Density-matrix bounds for H₂SiPH₂⁻ as its Si–H bonds stretch, (8e, 8o)

The model geometry is Cs, with these bond lengths in Å: Si–P 2.38; Si–H1, Si–H2 1.55; P–H3, P–H4 1.43. Angles: H1–Si–P 91°, H3–P–Si 97°. Dihedrals: H1–Si–P–H3 180°, H2–Si–P–H3 −88°. From there Si–H1 and Si–H2 are set to r = 1.3, 1.55, 1.9, 2.2, 2.6, 3.1 and 3.9 Å, the pieces moving rigidly. At each point H is the Coulomb Hamiltonian of 8 electrons in the 8 natural orbitals of a ¹A′ CASSCF/cc-pVDZ solution, with 13 inner orbitals (11 a′, 2 a″) kept full. This finite model is defined by its integrals in double precision, and its lower bounds say nothing about the continuum.

Orbitals at 1.55 Å (Cs labels; main atomic weights):
1 (a′): mixed; H1/H2 1s 30%, Si 3p 24%, P 3p 21%
2 (a′): σ(Si–H, P–H); H3/H4 1s 29%, P 3p 29%, H1/H2 1s 24%
3 (a″): mixed; H1/H2 1s 36%, Si 3p 26%, P 3p 20%
4 (a″): σ(Si–H, P–H); H3/H4 1s 38%, H1/H2 1s 25%, P 3p 24%
5 (a″): mixed; P 3p 32%, H3/H4 1s 30%, Si 3p 18%
6 (a′): σ*(Si–P, Si–H, P–H); H3/H4 1s 28%, H1/H2 1s 21%, P 3p 17%
7 (a′): σ*(Si–H, P–H); Si 3p 21%, H1/H2 1s 20%, H3/H4 1s 20%
8 (a″): mixed; Si 3p 36%, P 3p 20%, H1/H2 1s 20%

E(r) is H's lowest singlet eigenvalue, in millihartree (mEh) from −631.969 hartree. The correlation energy will mean its depth below the restricted Hartree–Fock solution of H that is reached from Φ, the closed-shell determinant of these orbitals with most weight in that state. How do the lower bounds hold up along this path, and do MP2 or coupled cluster fall below them?

Energy bounds are rounded outwards (lower ones down, upper ones up), and MP2, CCSD and CCSD(T) energies towards E. The bounds' gaps, and the percentages that follow, come from the printed numbers.

⟨H⟩ is linear in the one- and two-electron density matrices (the moments), so its minimum under conditions that every state obeys is a lower bound, here certified in interval arithmetic. The minimizing moments are called the optimum. With annihilators a, occupations n = a†a and their total N, ⟨B†B⟩ ≥ 0 for any linear combination B of monomials aa (D), a†a† (Q) or a†a (G). For aaa (T1) or a†aa (T2), the three-electron terms cancel in ⟨B†B + BB†⟩ ≥ 0. The moments are spin-invariant, and obey the sum rules ⟨X(N − 8)⟩ = ⟨XS_z⟩ = 0 for X = 1 or a†a.

Full CI gives the trial state Ψ (¹A′), which is numerically exact, so the gaps below are the lower bounds' own slack.
r | natural occupations | weight of Φ | correlation energy | E ≤
1.3 Å | 1.99 1.98 1.98 1.97 0.02 0.02 0.01 0.01 | 0.96 | 52.1 | −5.012
1.55 Å | 1.98 1.98 1.98 1.97 0.03 0.02 0.02 0.02 | 0.96 | 57.4 | −57.636
1.9 Å | 1.98 1.98 1.96 1.95 0.05 0.05 0.02 0.02 | 0.93 | 69.6 | −30.360
2.2 Å | 1.98 1.98 1.92 1.92 0.08 0.08 0.02 0.02 | 0.90 | 82.8 | 12.916
2.6 Å | 1.98 1.98 1.85 1.85 0.15 0.15 0.02 0.02 | 0.83 | 104 | 65.186
3.1 Å | 1.98 1.98 1.71 1.71 0.30 0.28 0.02 0.02 | 0.71 | 140 | 111.210
3.9 Å | 1.98 1.98 1.38 1.37 0.63 0.62 0.02 0.02 | 0.44 | 216 | 144.582

Lower bounds, with each gap as a share of the correlation energy:
r | DQ | DQG | DQG+T1 | DQG+T1+T2
1.3 Å | −53.7 (93%) | −7.22 (4.2%) | −5.173 (0.31%) | −5.017 (0.0096%)
1.55 Å | −145.6 (153%) | −59.74 (3.7%) | −57.830 (0.34%) | −57.643 (0.012%)
1.9 Å | −327 (426%) | −32.77 (3.5%) | −30.658 (0.43%) | −30.372 (0.017%)
2.2 Å | −357 (447%) | 10.18 (3.3%) | 12.453 (0.56%) | 12.892 (0.029%)
2.6 Å | −337 (387%) | 61.85 (3.2%) | 64.374 (0.78%) | 65.120 (0.063%)
3.1 Å | −284 (282%) | 106.58 (3.3%) | 109.786 (1.0%) | 111.013 (0.14%)
3.9 Å | −212 (165%) | 139.19 (2.5%) | 143.316 (0.59%) | 144.352 (0.11%)
mean seconds | 0.1 | 0.2 | 0.5 | 4.6

Next is the DQG optimum, uncertified. An eigenvalue is the least value of a condition's mean square over B with coefficients of norm 1 (– if above −10⁻⁵).
r | DQG gap | largest difference from Ψ's occupations | T1 eigenvalue | T2 eigenvalue | gap closed by T1
1.3 Å | 2.208 | 0.0014 | −0.0034 | −0.0062 | 93%
1.55 Å | 2.104 | 0.0020 | −0.0038 | −0.0078 | 91%
1.9 Å | 2.41 | 0.0028 | −0.0049 | −0.011 | 88%
2.2 Å | 2.736 | 0.0038 | −0.0075 | −0.013 | 83%
2.6 Å | 3.336 | 0.0053 | −0.012 | −0.020 | 76%
3.1 Å | 4.63 | 0.011 | −0.025 | −0.039 | 69%
3.9 Å | 5.392 | 0.026 | −0.052 | −0.089 | 77%

At 1.55 Å, Ψ has the leading weights |22220000⟩ 0.957, |21211100⟩ 0.0038, |22111001⟩ 0.0038 (digits are occupations of that point's natural orbitals, in order). The DQG optimum violates T1, for example on orbitals 1 [mixed], 2 [σ(Si–H, P–H)], 3 [mixed], 7 [σ*(Si–H, P–H)] and 8 [mixed]. Take B₁ = a₈↓a₃↑a₂↑ and B₂ = a₇↓a₂↑a₁↑ (braces are anticommutators).
rounded mean of | Ψ | DQG
{B₁†, B₁} = n₂↑n₃↑n₈↓ + (1−n₂↑)(1−n₃↑)(1−n₈↓) = 1 − n₂↑ − n₃↑ − n₈↓ + n₂↑n₃↑ + n₂↑n₈↓ + n₃↑n₈↓ | 0.0046 | 0.0058
{B₂†, B₂} = n₁↑n₂↑n₇↓ + (1−n₁↑)(1−n₂↑)(1−n₇↓) | 0.0045 | 0.0000
{B₁†, B₂} = −[n₂↑ + (1−n₂↑)]a†₃↑a†₈↓a₇↓a₁↑ = −a†₃↑a†₈↓a₇↓a₁↑ | 0.0019 | 0.0023
In the last column B₂ has a mean square of about zero, which by Cauchy–Schwarz leaves no room for such a cross term. For B = B₁ − 2B₂, ⟨B†B + BB†⟩ = 0.0058 + 4×0.0000 − 4×0.0023 = −0.0034, against 0.0150 in Ψ. Alone, this 2×2 block gains next to nothing.

That optimum also violates T2, for example on orbitals 1 [mixed], 2 [σ(Si–H, P–H)], 3 [mixed] and 4 [σ(Si–H, P–H)]. Take B₁ = a†₄↓a₃↑a₂↑, B₂ = a†₂↓a₄↑a₃↑ and B₃ = a†₃↓a₃↑a₁↑.
rounded mean of | Ψ | DQG
{B₁†, B₁} = n₂↑n₃↑(1−n₄↓) + (1−n₂↑)(1−n₃↑)n₄↓ = n₄↓ + n₂↑n₃↑ − n₂↑n₄↓ − n₃↑n₄↓ | 0.00666 | 0.00708
{B₂†, B₂} = (1−n₂↓)n₃↑n₄↑ + n₂↓(1−n₃↑)(1−n₄↑) | 0.00524 | 0.00379
{B₃†, B₃} = n₁↑n₃↑(1−n₃↓) + (1−n₁↑)(1−n₃↑)n₃↓ | 0.00557 | 0.00324
{B₁†, B₂} = [n₃↑ + (1−n₃↑)]a†₂↑a†₂↓a₄↓a₄↑ = a†₂↑a†₂↓a₄↓a₄↑ | 0.00350 | 0.00421
{B₁†, B₃} = −[n₃↑ + (1−n₃↑)]a†₂↑a†₃↓a₄↓a₁↑ = −a†₂↑a†₃↓a₄↓a₁↑ | −0.00225 | 0.00013
{B₂†, B₃} = −[n₃↑ + (1−n₃↑)]a†₃↓a†₄↑a₂↓a₁↑ = −a†₃↓a†₄↑a₂↓a₁↑ | 0.00256 | 0.00286
For B = B₁ − 2B₂ + B₃, the last column gives ⟨B†B + BB†⟩ = 0.00708 + 4×0.00379 + 0.00324 − 4×0.00421 + 2×0.00013 − 4×0.00286 = −0.00254, against 0.00445 in Ψ. Alone, this 3×3 block gains next to nothing.

At 3.9 Å, where the DQG gap is largest in mEh, Ψ has the leading weights |22220000⟩ 0.441, |22111100⟩ 0.206, |22202000⟩ 0.124. The DQG optimum violates T2, for example on orbitals 3, 4 [σ(Si–H)] and 5 [σ*(Si–H)]. Take B₁ = a†₄↓a₅↑a₃↑ and B₂ = a†₃↓a₅↑a₄↑.
rounded mean of | Ψ | DQG
{B₁†, B₁} = n₃↑(1−n₄↓)n₅↑ + (1−n₃↑)n₄↓(1−n₅↑) = n₄↓ − n₃↑n₄↓ + n₃↑n₅↑ − n₄↓n₅↑ | 0.249 | 0.203
{B₂†, B₂} = (1−n₃↓)n₄↑n₅↑ + n₃↓(1−n₄↑)(1−n₅↑) | 0.014 | 0.004
{B₁†, B₂} = −[n₅↑ + (1−n₅↑)]a†₃↑a†₃↓a₄↓a₄↑ = −a†₃↑a†₃↓a₄↓a₄↑ | −0.059 | −0.091
In the last column the cross term's size exceeds the Cauchy–Schwarz limit √(0.203×0.004) = 0.028. For B = B₁ + 2B₂, ⟨B†B + BB†⟩ = 0.203 + 4×0.004 − 4×0.091 = −0.145, against 0.069 in Ψ. Alone, this 2×2 block gives E ≥ 139.53, closing 6.3% of the gap.

That optimum also violates T1, for example on orbitals 4 [σ(Si–H)] and 5, 6 [σ*(Si–H)]. Take B₁ = a₆↓a₆↑a₄↑ and B₂ = a₅↓a₅↑a₄↑.
rounded mean of | Ψ | DQG
{B₁†, B₁} = n₄↑n₆↑n₆↓ + (1−n₄↑)(1−n₆↑)(1−n₆↓) = 1 − n₄↑ − n₆↑ − n₆↓ + n₄↑n₆↑ + n₄↑n₆↓ + n₆↑n₆↓ | 0.249 | 0.205
{B₂†, B₂} = n₄↑n₅↑n₅↓ + (1−n₄↑)(1−n₅↑)(1−n₅↓) | 0.014 | 0.006
{B₁†, B₂} = [n₄↑ + (1−n₄↑)]a†₆↑a†₆↓a₅↓a₅↑ = a†₆↑a†₆↓a₅↓a₅↑ | 0.059 | 0.090
In the last column the cross term's size exceeds the Cauchy–Schwarz limit √(0.205×0.006) = 0.035. For B = B₁ − 2B₂, ⟨B†B + BB†⟩ = 0.205 + 4×0.006 − 4×0.090 = −0.131, against 0.069 in Ψ. Alone, this 2×2 block gives E ≥ 139.49, closing 5.6% of the gap.

MP2, CCSD (iterated from the CISD amplitudes) and CCSD(T) are floating-point values for the same H, on the restricted Hartree–Fock solution that Φ relaxes to. A value below a lower bound is marked with the first rung that shows it. A ? means that the printed bounds do not decide. Unmarked values lie above E.
r | HOMO–LUMO gap (hartree) | MP2 | CCSD | CCSD(T)
1.3 Å | 0.88 | 12.4 | −4.988 | −5.005
1.55 Å | 0.83 | −37.3 | −57.603 | −57.626
1.9 Å | 0.69 | −3.6 | −30.299 | −30.346
2.2 Å | 0.55 | 46.8 | 12.994 | 12.911 ?
2.6 Å | 0.42 | 110.4 | 65.166 ? | 65.010 < DQG+T1+T2
3.1 Å | 0.31 | 173.3 | 110.33 < DQG+T1+T2 | 110.13 < DQG+T1+T2
3.9 Å | 0.19 | 232.1 | 134.4 < DQG | 134.8 < DQG
CCSD(T) is below this H's exact energy at 2.6 Å, 3.1 Å and 3.9 Å, at 3.9 Å by at least 144.352 − 134.8 = 9.552 mEh (4.4% of the correlation energy). CCSD is below this H's exact energy at 3.1 Å and 3.9 Å, at 3.9 Å by at least 144.352 − 134.4 = 9.952 mEh (4.6% of the correlation energy).

One point's lower bound and another's upper bound enclose E(3.9 Å) − E(1.55 Å), which the trial energies put at 202.218.
conditions | at least | at most | width over that
DQG | 139.19 − (−57.636) = 196.826 | 144.582 − (−59.74) = 204.322 | 3.7%
DQG+T1 | 143.316 − (−57.636) = 200.952 | 144.582 − (−57.830) = 202.412 | 0.72%
DQG+T1+T2 | 144.352 − (−57.636) = 201.988 | 144.582 − (−57.643) = 202.225 | 0.12%
DQG proves that 1.55 Å is the lowest of these points in this orbital space, whereas DQ cannot rule out 1.9 Å, 2.2 Å, 2.6 Å, 3.1 Å or 3.9 Å.